Is the CCSD density matrix that of any state? Isocyanosilylene (HSiNC) with Si–N at 2.6 Å, (8e, 8o)

The model geometry is planar Cs, with these bond lengths in Å: Si–N 1.77; C–N 1.18; Si–H 1.44. Angles: Si–N–C 180°, H–Si–N 99°. From there Si–N is set to 2.6 Å, the pieces moving rigidly. H is the Coulomb Hamiltonian of 8 electrons in the 8 natural orbitals of a ¹A′ CASSCF/cc-pVDZ solution, with 10 inner orbitals (9 a′, 1 a″) kept full. This finite model is defined by its integrals in double precision, and its lower bounds say nothing about the continuum.

Orbitals (Cs labels; main atomic weights; outer means beyond the valence shells):
1 (a′): on C; C 2s 56%, C 2p 35%
2 (a′): σ(Si–N); N 2p 44%, N 2s 33%
3 (a″): π(C–N); N 2p 66%, C 2p 34%
4 (a′): in-plane π(C–N); N 2p 64%, C 2p 36%
5 (a″): π*(C–N); C 2p 64%, N 2p 34%
6 (a′): in-plane π*(C–N); C 2p 61%, N 2p 36%
7 (a′): σ*(Si–N); Si 3p 57%, N 2p 13%, non-valence 21%
8 (a″): outer N p

The determinant Φ with occupations |22220000⟩ lies at −381.6826 hartree. E is H's lowest singlet eigenvalue, in millihartree (mEh) from there, and −E will be called the correlation energy. Which positivity conditions do the CCSD moments break, and does that take the CCSD energy below E?

Energy bounds are rounded outwards (lower ones down, upper ones up), and the Hartree–Fock, MP2, CCSD and CCSD(T) energies towards E. The bounds' gaps, and the percentages that follow, come from the printed numbers.

⟨H⟩ is linear in the one- and two-electron density matrices (the moments), so its minimum under conditions that every state obeys is a lower bound, here certified in interval arithmetic. The minimizing moments are called the optimum. With annihilators a, occupations n = a†a and their total N, ⟨B†B⟩ ≥ 0 for any linear combination B of monomials aa (D), a†a† (Q) or a†a (G). For aaa (T1) or a†aa (T2), the three-electron terms cancel in ⟨B†B + BB†⟩ ≥ 0. The moments are spin-invariant, and obey the sum rules ⟨X(N − 8)⟩ = ⟨XS_z⟩ = 0 for X = 1 or a†a.

Full CI (900 ¹A′ functions) gives a state Ψ with the leading weights |22220000⟩ 0.916, |22111100⟩ 0.018, |22200200⟩ 0.013, |22022000⟩ 0.011, |20220020⟩ 0.0089, |21210110⟩ 0.0061. Ψ proves E ≤ −126.611 and is numerically exact, so a lower bound's gap to that is its own slack. MP2, CCSD (iterated from the CISD amplitudes) and CCSD(T) are floating-point values for the same H, on the restricted Hartree–Fock solution that Φ relaxes to. Its HOMO–LUMO gap is 0.76 hartree. In mEh from Φ, it lies at −1.363, MP2 at −110.616, CCSD at −123.392 and CCSD(T) at −125.350.

The CCSD moments are symmetrized matrix elements between its left (Λ) and right states. They obey the sum rules and give its energy, but since the two states differ, squares need not be positive. Like the optima, they are uncertified. In this selection, n with no arrow counts both spins, and S is an orbital's spin.
rounded mean of | Ψ | CCSD | DQG+T1+T2 | DQG
n₁ | 1.976 | 1.978 | 1.975 | 1.962
n₂ | 1.958 | 1.959 | 1.957 | 1.950
n₃ | 1.946 | 1.951 | 1.945 | 1.937
n₄ | 1.945 | 1.949 | 1.944 | 1.933
n₅ | 0.067 | 0.060 | 0.069 | 0.079
n₆ | 0.061 | 0.056 | 0.062 | 0.072
n₇ | 0.041 | 0.039 | 0.042 | 0.055
n₈ | 0.007 | 0.007 | 0.007 | 0.012
a†₆↑a†₆↓a₄↓a₄↑ | −0.116 | −0.115 | −0.117 | −0.118
a†₅↑a†₅↓a₃↓a₃↑ | −0.107 | −0.103 | −0.108 | −0.113
a†₇↑a†₇↓a₂↓a₂↑ | −0.098 | −0.097 | −0.098 | −0.098
S₄·S₆ | −0.016 | −0.014 | −0.015 | −0.017
S₃·S₅ | −0.015 | −0.014 | −0.015 | −0.016

An eigenvalue is the least value of a condition's mean square over B with coefficients of norm 1. For the CCSD moments:
condition | eigenvalue | its operator B
D | −0.00015 | 0.80 a₆↓a₆↑ − 0.44 a₅↓a₅↑ − 0.25 a₇↓a₇↑ − 0.19 a₇↓a₆↑ + 0.19 a₇↑a₆↓ + …
Q | −0.00023 | 0.96 a†₄↑a†₄↓ − 0.24 a†₂↑a†₂↓ − 0.11 a†₃↑a†₃↓ + 0.11 a†₆↑a†₆↓ + …
G | −0.00020 | 0.61 a†₄↑a₆↑ − 0.61 a†₄↓a₆↓ − 0.29 a†₃↑a₅↑ + 0.29 a†₃↓a₅↓ + 0.19 a†₂↑a₇↑ + …
T1 | −0.00004 | 0.84 a₈↑a₃↓a₃↑ + 0.42 a₅↑a₃↓a₃↑ − 0.20 a₈↑a₂↓a₂↑ − 0.11 a₅↑a₂↓a₂↑ + 0.10 a₆↑a₄↓a₃↑ + …
T2 | −0.00009 | 0.93 a†₅↓a₈↑a₃↑ − 0.23 a†₈↓a₈↑a₃↑ + 0.14 a†₈↓a₅↑a₃↑ + 0.13 a†₇↓a₈↑a₂↑ − 0.10 a†₂↓a₃↑a₂↑ + …

CCSD violates D, for example on orbitals 3 [π(C–N)], 4 [in-plane π(C–N)], 5 [π*(C–N)] and 6 [in-plane π*(C–N)]. Take B₁ = a₄↑a₃↑ and B₂ = a₆↑a₅↑.
rounded mean of | Ψ | CCSD
B₁†B₁ = n₃↑n₄↑ | 0.94955 | 0.95254
B₂†B₂ = n₅↑n₆↑ | 0.00441 | 0.00249
B₁†B₂ = a†₃↑a†₄↑a₆↑a₅↑ | −0.05341 | −0.04930
In the last column the cross term's size exceeds the Cauchy–Schwarz limit √(0.95254×0.00249) = 0.04870. For B = B₁ + 18B₂, ⟨B†B⟩ = 0.95254 + 324×0.00249 − 36×0.04930 = −0.01550, against 0.45563 in Ψ.

CCSD violates Q, for example on orbitals 3 [π(C–N)], 4 [in-plane π(C–N)] and 6 [in-plane π*(C–N)]. Take B₁ = a†₆↑a†₆↓, B₂ = a†₄↑a†₄↓ and B₃ = a†₃↑a†₃↓.
rounded mean of | Ψ | CCSD
B₁†B₁ = (1−n₆↑)(1−n₆↓) = 1 − n₆↑ − n₆↓ + n₆↑n₆↓ | 0.95679 | 0.96012
B₂†B₂ = (1−n₄↑)(1−n₄↓) = 1 − n₄↑ − n₄↓ + n₄↑n₄↓ | 0.01471 | 0.01379
B₃†B₃ = (1−n₃↑)(1−n₃↓) = 1 − n₃↑ − n₃↓ + n₃↑n₃↓ | 0.01368 | 0.01175
B₁†B₂ = a₆↓a₆↑a†₄↑a†₄↓ = a†₄↑a†₄↓a₆↓a₆↑ | −0.11558 | −0.11508
B₁†B₃ = a₆↓a₆↑a†₃↑a†₃↓ = a†₃↑a†₃↓a₆↓a₆↑ | −0.01290 | −0.01382
B₂†B₃ = a₄↓a₄↑a†₃↑a†₃↓ = a†₃↑a†₃↓a₄↓a₄↑ | 0.00288 | 0.00309
For B = B₁ + 8B₂ − B₃, the last column gives ⟨B†B⟩ = 0.96012 + 64×0.01379 + 0.01175 − 16×0.11508 + 2×0.01382 − 16×0.00309 = −0.00865, against 0.04235 in Ψ.

CCSD violates G, for example on orbitals 3 [π(C–N)], 4 [in-plane π(C–N)], 5 [π*(C–N)] and 6 [in-plane π*(C–N)]. Take B₁ = a†₆↑a₃↓, B₂ = a†₅↑a₄↓ and B₃ = a†₄↑a₅↓.
rounded mean of | Ψ | CCSD
B₁†B₁ = n₃↓(1−n₆↑) = n₃↓ − n₃↓n₆↑ | 0.94996 | 0.95337
B₂†B₂ = n₄↓(1−n₅↑) = n₄↓ − n₄↓n₅↑ | 0.94627 | 0.94973
B₃†B₃ = (1−n₄↑)n₅↓ = n₅↓ − n₄↑n₅↓ | 0.00737 | 0.00561
B₁†B₂ = a†₃↓a₆↑a†₅↑a₄↓ = −a†₃↓a†₅↑a₆↑a₄↓ | 0.00177 | 0.00197
B₁†B₃ = a†₃↓a₆↑a†₄↑a₅↓ = −a†₃↓a†₄↑a₆↑a₅↓ | 0.07640 | 0.07280
B₂†B₃ = a†₄↓a₅↑a†₄↑a₅↓ = −a†₄↑a†₄↓a₅↓a₅↑ | 0.01205 | 0.01264
For B = 4B₁ + B₂ − 51B₃, the last column gives ⟨B†B⟩ = 16×0.95337 + 0.94973 + 2601×0.00561 + 8×0.00197 − 408×0.07280 − 102×0.01264 = −0.18066, against 2.92886 in Ψ.

The lower bounds L are:
conditions | L | gap over −E | seconds
DQ | −900.751 | 611% | 0.2
DQG | −143.601 | 13% | 0.4
DQG+T1 | −133.950 | 5.8% | 0.7
DQG+T1+T2 | −127.484 | 0.69% | 5.5
Each comes with an identity ⟨H⟩ − L = a sum of squares, which holds for any moments that obey the sum rules. Split by condition, the certificates found give, in mEh:
certificate | moments | D | Q | G | T1 | T2 | rounding | ⟨H⟩ − L
DQ | Ψ | 233.348 | 540.790 | – | – | – | 0.002 | 774.140
DQ | CCSD | 233.838 | 543.520 | – | – | – | 0.001 | 777.359
DQG | Ψ | 1.874 | 3.225 | 11.889 | – | – | 0.002 | 16.990
DQG | CCSD | 1.818 | 3.337 | 15.054 | – | – | 0.000 | 20.209
DQG+T1 | Ψ | 0.468 | 0.131 | 3.101 | 3.638 | – | 0.001 | 7.339
DQG+T1 | CCSD | 0.524 | 0.143 | 6.481 | 3.409 | – | 0.001 | 10.558
DQG+T1+T2 | Ψ | 0.017 | 0.021 | 0.320 | 0.000 | 0.513 | 0.002 | 0.873
DQG+T1+T2 | CCSD | 0.007 | 0.063 | 1.447 | 0.000 | 2.575 | 0.000 | 4.092

CCSD is at least 3.219 mEh above E (about 2.5% of −E), although no state has its moments. CCSD(T) is at least 1.261 mEh above E (about 1.0% of −E). MP2 is at least 15.995 mEh above E (about 13% of −E).